A few dressed operators in place of all of T1 and T2: 9 electrons in 7 orbitals of NF⁺ at 1.65 Å

NF⁺, with its nuclei 1.65 Å apart along z. We keep 9 electrons in 7 localized ROHF/cc-pVDZ orbitals of the doublet, and freeze the other 6. Filled in the mean field: 1 = s(N), 2 = py(F), 3 = px(F), 4 = σ(N–F). Half filled: 5 = px(N). Empty: 6 = σ*(N–F), 7 = py(N).

H = Σ h_pq E_pq + ½ Σ (pq|rs)(E_pq E_rs − δ_qr E_ps), where E_pq = a_p†a_q + b_p†b_q, and a and b annihilate up and down electrons. Our bounds are for this finite model, defined by these rounded integrals, with h_pq = h_qp, (pq|rs) = (qp|rs) = (rs|pq) and all others zero. Repulsion integrals under 4 were replaced by their mean field. All energies are in millihartree.
h11 = −4922, h22 = −5590, h33 = −5610, h44 = −5561, h55 = −4665, h66 = −5224, h77 = −4587, h14 = −294, h16 = −279, h27 = 168, h35 = 106, h46 = 450
(11|11) = 756, (11|22) = 290, (11|33) = 286, (11|44) = 493, (11|55) = 722, (11|66) = 504, (11|77) = 692, (22|22) = 897, (22|33) = 818, (22|44) = 589, (22|55) = 318, (22|66) = 616, (22|77) = 329, (33|33) = 918, (33|44) = 591, (33|55) = 319, (33|66) = 619, (33|77) = 319, (44|44) = 664, (44|55) = 521, (44|66) = 641, (44|77) = 508, (55|55) = 782, (55|66) = 522, (55|77) = 672, (66|66) = 658, (66|77) = 508, (77|77) = 716
(14|14) = 51, (15|15) = 142, (16|16) = 65, (17|17) = 136, (23|23) = 45, (24|24) = 28, (26|26) = 27, (27|27) = 29, (34|34) = 27, (35|35) = 17, (36|36) = 28, (45|45) = 23, (46|46) = 243, (47|47) = 21, (56|56) = 25, (57|57) = 38, (67|67) = 24
(11|14) = −27, (11|16) = −45, (11|27) = 59, (11|35) = 46, (11|46) = 189, (22|14) = 20, (22|16) = 55, (22|27) = −105, (22|35) = −67, (22|46) = −237, (33|14) = 20, (33|16) = 55, (33|27) = −92, (33|35) = −81, (33|46) = −243, (44|14) = 50, (44|16) = 60, (44|27) = −15, (44|35) = −9, (44|46) = −31, (55|14) = 16, (55|16) = 6, (55|27) = 53, (55|35) = 50, (55|46) = 180, (66|14) = 27, (66|16) = 43, (66|27) = −25, (66|35) = −17, (66|46) = −54, (77|14) = 14, (77|16) = 5, (77|27) = 58, (77|35) = 38, (77|46) = 164
(12|17) = 19, (12|47) = 4, (13|15) = 14, (14|16) = 55, (14|46) = 13, (15|34) = 10, (15|45) = 18, (15|56) = 20, (16|27) = −5, (16|46) = −14, (17|24) = 11, (17|47) = 16, (17|67) = 18, (23|25) = −6, (23|37) = −8, (24|26) = −24, (24|47) = 4, (24|67) = 11, (25|57) = 5, (26|47) = 6, (27|35) = 19, (27|46) = 70, (34|36) = −24, (34|45) = 5, (34|56) = 9, (35|46) = 53, (36|45) = 4, (37|57) = 4, (45|56) = 23, (47|67) = 21

Can we bound the energy E of the lowest doublet to within 7 with a few well-chosen sums of cubic operators? The variational 2-RDM (two-electron reduced density matrix) lower bound, or bootstrap, is a semidefinite program. Its unknowns are the one- and two-body moments (expectation values), and it minimizes ⟨H⟩ under conditions that the true state meets. The moments that it finds, the minimizer, need not be those of any state. They can be taken real, and averaged over spin rotations and the changes of orbitals' signs that leave H unchanged. For an open shell, averaging over rotations makes the program smaller but the bound weaker. We start with the sum rules ⟨N⟩ = 9, ⟨E_pq N⟩ = 9⟨E_pq⟩ and ⟨S²⟩ = ¾, and with ⟨O†O⟩ ≥ 0 for every O that removes two electrons (the P condition), adds two (Q) or moves one (G). The three-index conditions T1 and T2 are large, so we impose them only on a few chosen operators, such as eigenvectors of their matrices at the current minimizer. Each can give a separate inequality, or a row of a small matrix, which covers their combinations too. At each step we try further conditions, shortlist them by their results, and from that list keep the cheapest that meets the target, or else the cheapest that gains at least two thirds as much as the best.

For orbital 1, say, α1 = a1†a1, β1 = b1†b1, α1′ = 1 − α1, n1 = E11, m1 = 2 − n1, q1 = n1 − 1, S1 is its spin, and z1, s1 and d1 project on zero, single and double occupation. A configuration lists the number of electrons in each orbital. The upper bound comes from a truncated configuration-interaction (CI) trial state, here multireference CISD (up to two electrons moved from 2222100 or 2122101), at −29383.63. Its main configurations, with their weights rounded down, are 2222100 63.5%, 2122101 17.0%, 2121111 10.1%, 2220120 2.4%, 1122111 1.6%, 2221110 1.4%. We build several such states with the help of full CI, which is affordable here, and pick one with a small error. Full CI also guides the search, by showing how much is left to gain. Numbers are computed in floating point unless they are called proved. Proved bounds are rounded outwards. Unproved energies and gains can be off by 1 in their last digit, as we round them so that they add up. Working uses the printed numbers, an expectation value given without working uses the unrounded moments, and a 0 may be a small number rounded.

Step 1. P, Q and G give −29417.85, which leaves a gap of 34.22. We show a few of the moments, rounded, in units of 10⁻³. We mostly pick ones that differ a lot from the trial state's, or that a test below depends on.
moment | meaning | trial state | minimizer
m2 | holes in py(F) | 309 | 290
n7 | electrons in py(N) | 325 | 558
q5 | excess electrons in px(N) | 10 | −115
s5 | px(N) singly occupied | 990 | 882
m2n7 | holes in py(F) times electrons in py(N) | 319 | 356
E64 | an electron from σ(N–F) to σ*(N–F) | −304 | −308
E53E64 | electrons from px(F) to px(N) and from σ(N–F) to σ*(N–F) | −56 | −192
Against the trial state, the minimizer changes the terms of H that move no electrons by +57.6. Among the others, it saves most on moving an electron from σ(N–F) to σ*(N–F) (−37.1), then two electrons from px(F) and σ(N–F) to px(N) and σ*(N–F) (−14.1), then a pair from σ(N–F) to σ*(N–F) (−12.7).

Erdahl's T1 condition is ⟨O†O + OO†⟩ ≥ 0 for any sum O of products of three annihilators. The three-body terms cancel. T2 is like T1, but for products of a creator followed by two annihilators.
We count one eigenvector for each spin multiplet, and mark the quartets with a star. T1's lowest eigenvalues are −34, −30, −24, −24, −23, −18, −17, −17, −15, −12, −8.6, −7.8, −6.5. T2's lowest eigenvalues are −45, −33, −31, −30, −27, −25*, −24, −24, −23, −23, −23*, −22*, −21. The lowest eigenvector of T2 begins 0.54 a6†b6a5 − 0.43 a4†a5b4 − 0.29 a6†a6b5 + 0.25 b6†b6b5 + 0.24 a4†a5b1. These terms carry 68% of its weight, and on their own give ⟨O†O + OO†⟩ = 25, so the small terms are what makes it negative.

To find the numbered tests, we scan thousands of simple three-index inequalities at the minimizer, and pick a few that it breaks, favouring short ones with a large estimated gain.

(1) This tests the amplitude for moving a pair from s(N) to py(N) with the T1 operators u = a2a7b7 and v = a1b1a2, writing (u,v) for ⟨u†v + vu†⟩.
(u,u) = ⟨α2α7β7 + α2′α7′β7′⟩ = ⟨½ m2 + d7 − ½ m2n7⟩ = ½(290) + 12 − ½(356) = −21, which is already impossible
(v,v) = ⟨α1β1α2 + α1′β1′α2′⟩ = ⟨1 − m1 − ½ m2 + z1 + ½ m1m2⟩ = 1000 − 89 − ½(290) + 29 + ½(43) = 816.5
(u,v) = ⟨a7†b7†b1a1⟩ = ⟨½ E71²⟩ = ½(−158) = −79
For O = 10u + v, (O,O) = 100(−21) + 816.5 + 20(−79) = −2863.5, which is impossible. The trial state gives 271.

T2′ extends T2 by letting each of its two squares add its own single annihilators, on any of the same orbitals, to O. Three sets in braces give the orbitals for each of O's three factors. Eigenvectors halfway to the trial state are taken at the mean of its moments and the minimizer's.
A condition's cost is its number of Lagrange multipliers: one for an equation or inequality, and r(r + 1)/2 for each spin block with r rows, which makes 3724 for P, Q and G. Its gain is the rise in the bound when we add it and solve again.
To search for good orbitals for a type of condition, we estimate the gains of many choices, solve with up to three of the most promising, and list the best. Other candidates may just take the orbitals of a numbered test. In all we solve with 12 conditions, and list 11.
condition | cost | gain
lowest T1 eigenvector | 1 | 0.89
lowest T2 eigenvector | 1 | 0.88
(1) with any coefficients | 3 | 1.05
11 lowest T1 eigenvectors as separate inequalities | 11 | 4.67
11 lowest T2 eigenvectors as separate inequalities | 11 | 2.07
11 lowest T2 eigenvectors as one matrix | 48 | 2.29
11 lowest T2 eigenvectors halfway to the trial state as one matrix | 56 | 3.94
11 lowest T1 eigenvectors as one matrix | 66 | 5.14
17 lowest T1 eigenvectors as one matrix | 137 | 5.33
T2′ on the commutators [H, a_p] | 231 | 0.00
T1 on {1,5,7}{1,5,7}{2,3,5} | 328 | 3.41
We keep the 11 lowest T1 eigenvectors as separate inequalities, and the gap falls to 29.55.

Step 2.
moment | meaning | trial state | minimizer
q5 | excess electrons in px(N) | 10 | −164
s5 | px(N) singly occupied | 990 | 827
q5n6 | excess electrons in px(N) times electrons in σ*(N–F) | 4 | 31
E64 | an electron from σ(N–F) to σ*(N–F) | −304 | −294
E53E64 | electrons from px(F) to px(N) and from σ(N–F) to σ*(N–F) | −56 | −231

T1's lowest eigenvalues are −22, −20, −18, −17, −16, −16, −13, −13, −10, −9.3, −8.3, −6.3, −5.9. T2's lowest eigenvalues are −33, −24, −21, −20, −20, −20, −20, −19, −18, −18, −15*, −15*, −15. The lowest eigenvector of T2 begins 0.83 a6†b5a5 + 0.21 a4†b5a3 + 0.20 a4†b5a5 − 0.17 a6†a6b1 − 0.12 a4†a5b3. These terms carry 82% of its weight, and on their own give ⟨O†O + OO†⟩ = −14.

(2) This tests the amplitude for moving two electrons from σ(N–F) and px(N) to px(F) and σ*(N–F) with the T2 operators u = E65a5, v = E43a5 and w = E45a5.
(u,u) = ⟨½ + ½ q5 − ½ s5 − ½ q5n6⟩ = 500 + ½(−164) − ½(827) − ½(31) = −11, which is already impossible
(v,v) = ⟨½ m3 + ½ m4 − ½ m3m4 − ½ m3q5 + ½ m4q5 − 2 S3·S4⟩ = ½(125) + ½(212) − ½(43) − ½(13) + ½(7) − 2(−12) = 168
(w,w) = ⟨½ − ½ q5 − ½ s5 + ½ m4q5⟩ = 500 − ½(−164) − ½(827) + ½(7) = 172
(u,v) = ⟨½ E34E65⟩ = ½(−60) = −30
(u,w) = ⟨−½ E64q5⟩ = −½(25) = −12.5
(v,w) = ⟨−½ E53 + ½ E53n5 + ½ E54E43⟩ = −½(148) + ½(−12) + ½(0) = −80
For O = 4u + v + w, (O,O) = 16(−11) + 168 + 172 + 8(−30) + 8(−12.5) + 2(−80) = −336, which is impossible. The trial state gives 199.

condition | cost | gain
lowest T2 eigenvector | 1 | 0.33
(2) with any coefficients | 6 | 0.08
11 lowest T1 eigenvectors as separate inequalities | 11 | 0.58
11 lowest T2 eigenvectors as separate inequalities | 11 | 1.15
16 lowest T1 eigenvectors as separate inequalities | 16 | 0.60
22 lowest T2 eigenvectors as separate inequalities | 22 | 1.62
11 lowest T2 eigenvectors as one matrix | 56 | 1.59
11 lowest T1 eigenvectors as one matrix | 66 | 1.01
T2 on {1,4}†{1,6}{1,4,6} | 157 | 1.03
11 lowest T1 eigenvectors in one matrix with those kept | 253 | 1.99
We keep the 22 lowest T2 eigenvectors as separate inequalities, and the gap falls to 27.93.

Step 3.
moment | meaning | trial state | minimizer
q5 | excess electrons in px(N) | 10 | −174
s5 | px(N) singly occupied | 990 | 811
z1 | s(N) empty | 12 | 26
S1·S7 | spin correlation of s(N) and py(N) | 1 | 11
E64 | an electron from σ(N–F) to σ*(N–F) | −304 | −302

T1's lowest eigenvalues are −27, −22, −20, −19, −14, −13, −11, −10, −9.2, −4.0, −3.5, −2.2, −1.8. T2's lowest eigenvalues are −30, −28, −27, −24, −19, −17, −17, −16, −16, −15, −15, −14, −14. The lowest eigenvector of T2 begins 0.78 a6†b7a7 + 0.24 a4†b7a2 + 0.17 a4†b7a7 + 0.15 a2†a7b4 + 0.15 b4†b7b2. These terms carry 74% of its weight, and on their own give ⟨O†O + OO†⟩ = −3.

(3) This tests the amplitude for moving an electron from s(N) to σ*(N–F) with the T2′ operators u = a1E17, v = m1a7 and w = E67a1.
(u,u) = ⟨m1 − z1 − 2 S1·S7⟩ = 83 − 26 − 2(11) = 35
(v,v) = ⟨m1 + 2 z1⟩ = 83 + 2(26) = 135
(w,w) = ⟨n7 + ½ m1n6 − ½ m1n7 − ½ n6n7 − 2 S6·S7⟩ = 588 + ½(88) − ½(101) − ½(285) − 2(−44) = 527
(u,v) = ⟨½ m1 + z1⟩ = ½(83) + 26 = 67.5
(u,w) = ⟨½ E61m1 + E71E67⟩ = ½(−23) + (−78) = −89.5
(v,w) = ⟨−½ E61m1 + ½ E71E67⟩ = −½(−23) + ½(−78) = −27.5
For O = 7u − 3v + w, (O,O) = 49(35) + 9(135) + 527 − 42(67.5) + 14(−89.5) − 6(−27.5) = −466, which is impossible. The trial state gives 534.

We solve with 12 conditions, and list 10.
condition | cost | gain
lowest T1 eigenvector | 1 | 0.26
(3) with any coefficients | 6 | 0.23
11 lowest T1 eigenvectors as separate inequalities | 11 | 0.70
11 lowest T2 eigenvectors as separate inequalities | 11 | 0.76
11 lowest T1 eigenvectors as one matrix | 66 | 1.18
11 lowest T2 eigenvectors as one matrix | 66 | 0.89
22 lowest T2 eigenvectors as one matrix | 196 | 2.63
11 lowest T1 eigenvectors in one matrix with those kept | 253 | 1.63
T2 on {1,4,6}†{1,4}{4,6} | 276 | 1.14
11 lowest T2 eigenvectors in one matrix with those kept | 445 | 3.06
We keep the 22 lowest T2 eigenvectors as one matrix, and the gap falls to 25.30.

Step 4.
moment | meaning | trial state | minimizer
q5 | excess electrons in px(N) | 10 | −212
s5 | px(N) singly occupied | 990 | 765
q5n7 | excess electrons in px(N) times electrons in py(N) | 2 | −214
E64 | an electron from σ(N–F) to σ*(N–F) | −304 | −310
E53E64 | electrons from px(F) to px(N) and from σ(N–F) to σ*(N–F) | −56 | −242
Against the trial state, the minimizer changes the terms of H that move no electrons by +49.6. Among the others, it saves most on moving an electron from σ(N–F) to σ*(N–F) (−28.0), then two electrons from px(F) and σ(N–F) to px(N) and σ*(N–F) (−19.2), then a pair from σ(N–F) to σ*(N–F) (−14.1).

T1's lowest eigenvalues are −16, −15, −14, −10, −9.3, −8.5, −8.3, −8.0, −4.7, −2.8, −2.6. T2's lowest eigenvalues are −18, −15, −14, −12, −11, −11, −11, −10, −9.6, −9.2*, −8.9, −8.3, −7.9. The lowest eigenvector of T2 begins 0.53 a6†b5a5 − 0.32 a4†b7a7 + 0.29 a4†b5a3 + 0.28 a4†a7b2 − 0.27 a4†b7a2. These terms carry 62% of its weight, and on their own give ⟨O†O + OO†⟩ = 16.

(4) This tests the amplitude for moving two electrons from py(F) and px(N) to px(F) and py(N) with the T1 operators u = a2a5b5, v = a3a5b7 and w = a3b5a7.
(u,u) = ⟨α2α5β5 + α2′α5′β5′⟩ = ⟨½ + ½ q5 − ½ s5 − ½ m2q5⟩ = 12
(v,v) = ⟨α3α5β7 + α3′α5′β7′⟩ = ⟨¼ m3 + ¼ n7 − ¼ m3q5 − ¼ m3n7 + ¼ q5n7 + ⅓ S3·S5 − ⅓ S3·S7 − ⅓ S5·S7⟩ = 61
(w,w) = ⟨α3β5α7 + α3′β5′α7′⟩ = ⟨¼ m3 + ¼ n7 − ¼ m3q5 − ¼ m3n7 + ¼ q5n7 − ⅓ S3·S5 + ⅓ S3·S7 − ⅓ S5·S7⟩ = 82
(u,v) = ⟨a3†b7†b5a2⟩ = ⟨⅓ E32E75 + ⅙ E72E35⟩ = 3
(u,w) = ⟨−a3†a7†a5a2⟩ = ⟨−⅙ E32E75 + ⅙ E72E35⟩ = 27
(v,w) = ⟨−a5†b7†b5a7⟩ = ⟨⅔ S5·S7⟩ = 64
For O = u + v − w, (O,O) = 12 + 61 + 82 + 2(3) − 2(27) − 2(64) = −21, which is impossible. The trial state gives 26.

We solve with 11 conditions, and list 9.
condition | cost | gain
(4) with any coefficients | 6 | 0.08
11 lowest T1 eigenvectors as separate inequalities | 11 | 0.48
11 lowest T2 eigenvectors as separate inequalities | 11 | 1.19
11 lowest T2 eigenvectors as one matrix | 56 | 1.50
11 lowest T2 eigenvectors halfway to the trial state as one matrix | 56 | 2.06
11 lowest T1 eigenvectors as one matrix | 66 | 0.64
T1 on {5,7}{5,7}{1,2,3,4,7} | 181 | 0.25
11 lowest T1 eigenvectors in one matrix with those kept | 253 | 0.95
11 lowest T2 eigenvectors in one matrix with those kept | 1164 | 3.49
We keep the 11 lowest T2 eigenvectors in one matrix with those kept, and the gap falls to 21.81.

Step 5.
moment | meaning | trial state | minimizer
q5 | excess electrons in px(N) | 10 | −203
s5 | px(N) singly occupied | 990 | 790
m1q5 | holes in s(N) times excess electrons in px(N) | 0 | 12
E64 | an electron from σ(N–F) to σ*(N–F) | −304 | −290
E53E64 | electrons from px(F) to px(N) and from σ(N–F) to σ*(N–F) | −56 | −241

T1's lowest eigenvalues are −8.7, −8.4, −8.4, −8.0, −7.8, −6.7, −6.7, −5.5, −3.4, −2.8, −1.1. T2's lowest eigenvalues are −9.4*, −7.6*, −7.2, −6.5, −6.1, −6.0*, −5.5, −5.4, −5.0, −4.8, −4.7, −4.7, −4.5*. The lowest eigenvector of T2 begins 0.87 a3†b5b3 + 0.25 a4†b5b4 + 0.24 a2†b5b2 + 0.18 a1†b5b1 − 0.16 a7†b7b5. These terms carry 94% of its weight, and on their own give ⟨O†O + OO†⟩ = −3.

(5) This tests the amplitude for moving an electron from s(N) to σ(N–F) with the T1 operators u = a1a5b5 and v = a4a5b5.
(u,u) = ⟨α1α5β5 + α1′α5′β5′⟩ = ⟨½ + ½ q5 − ½ s5 − ½ m1q5⟩ = 500 + ½(−203) − ½(790) − ½(12) = −2.5, which is already impossible
(v,v) = ⟨α4α5β5 + α4′α5′β5′⟩ = ⟨½ + ½ q5 − ½ s5 − ½ m4q5⟩ = 500 + ½(−203) − ½(790) − ½(−29) = 18
(u,v) = ⟨−a4†a1 + a4†a1α5 + a4†a1β5⟩ = ⟨½ E41q5⟩ = ½(−15) = −7.5
For O = 3u + v, (O,O) = 9(−2.5) + 18 + 6(−7.5) = −49.5, which is impossible. The trial state gives 99. Mixing in 49.5/148.5 ≈ 33% of the trial state would repair it, so alone it can close at most that much of the gap.

We solve with 11 conditions, and list 10.
condition | cost | gain
lowest T1 eigenvector | 1 | 0.14
lowest T2 eigenvector | 1 | 0.13
(5) alone | 1 | 0.04
11 lowest T1 eigenvectors as separate inequalities | 11 | 0.40
11 lowest T2 eigenvectors as separate inequalities | 11 | 1.04
11 lowest T2 eigenvectors as one matrix | 42 | 1.14
11 lowest T1 eigenvectors as one matrix | 66 | 0.63
11 lowest T1 eigenvectors in one matrix with those kept | 253 | 0.91
T2 on {1,4}†{1,6}{3,4,6} | 308 | 0.54
11 lowest T2 eigenvectors in one matrix with those kept | 1606 | 2.20
We keep the 11 lowest T2 eigenvectors in one matrix with those kept, and the gap falls to 19.61.

Step 6.
moment | meaning | trial state | minimizer
q5 | excess electrons in px(N) | 10 | −199
s5 | px(N) singly occupied | 990 | 773
S3·S5 | spin correlation of px(F) and px(N) | 0 | −89
E64² | a pair from σ(N–F) to σ*(N–F) | −206 | −260
E53E64 | electrons from px(F) to px(N) and from σ(N–F) to σ*(N–F) | −56 | −242

T1's lowest eigenvalues are −8.2, −7.3, −6.1, −5.4, −2.9, −2.8, −2.4, −2.2, −1.9, −1.6, −0.9. T2's lowest eigenvalues are −8.2, −5.6, −5.4, −4.8, −4.6*, −4.5*, −4.4, −4.1, −4.0, −4.0, −3.6, −3.3, −3.2. The lowest eigenvector of T1 begins 0.40 a7b6b3 + 0.39 a7b5b4 − 0.38 b7a5b4 − 0.32 b6a5b2 + 0.29 a7b6b5. These terms carry 64% of its weight, and on their own give ⟨O†O + OO†⟩ = 21.

condition | cost | gain
lowest T1 eigenvector | 1 | 0.20
lowest T2 eigenvector | 1 | 0.14
11 lowest T1 eigenvectors as separate inequalities | 11 | 0.29
11 lowest T2 eigenvectors as separate inequalities | 11 | 0.61
11 lowest T2 eigenvectors as one matrix | 48 | 0.65
11 lowest T1 eigenvectors as one matrix | 66 | 0.37
T1 on {5,7}{2,3,5}{3,5,7} | 146 | 0.22
11 lowest T1 eigenvectors in one matrix with those kept | 253 | 0.50
11 lowest T2 eigenvectors in one matrix with those kept | 2171 | 1.47
We keep the 11 lowest T2 eigenvectors in one matrix with those kept, and the gap falls to 18.14.

We stop here, at our limit of six steps.

These six additions cost 5170, and fall short of the target. Leaving out each addition in turn would lose 2.08, 0.00, 0.00, 0.00, 0.00 and 1.47. For comparison, P, Q and G would leave 26.42 with all of T1 at a cost of 6958, or 10.70 with all of T2′ at a cost of 74781.

For the member of the multiplet with Sz = S, which S₊ annihilates, instead of the average over rotations, P, Q and G alone would cost 10675 and leave an energy gap of 22.71.

For the conditions that we kept, the Lagrange multipliers write H as a constant plus terms with nonnegative expectation values (a sum-of-squares certificate, too long to print). Rounding them and the trial state, checking in exact arithmetic and rounding the result outwards proves −29401.78 ≤ E ≤ −29383.63.
Evaluating the certificate in the trial state shows where the remaining gap is, rounded so as to add up: 0.04 in P, 2.15 in Q, 7.20 in G, 0.91 in step 1's addition, 1.28 in step 5's addition and 6.56 in step 6's addition. The other conditions have under 0.01 each. Full CI gives −29386.26, so 2.63 of the gap is the trial state's own error.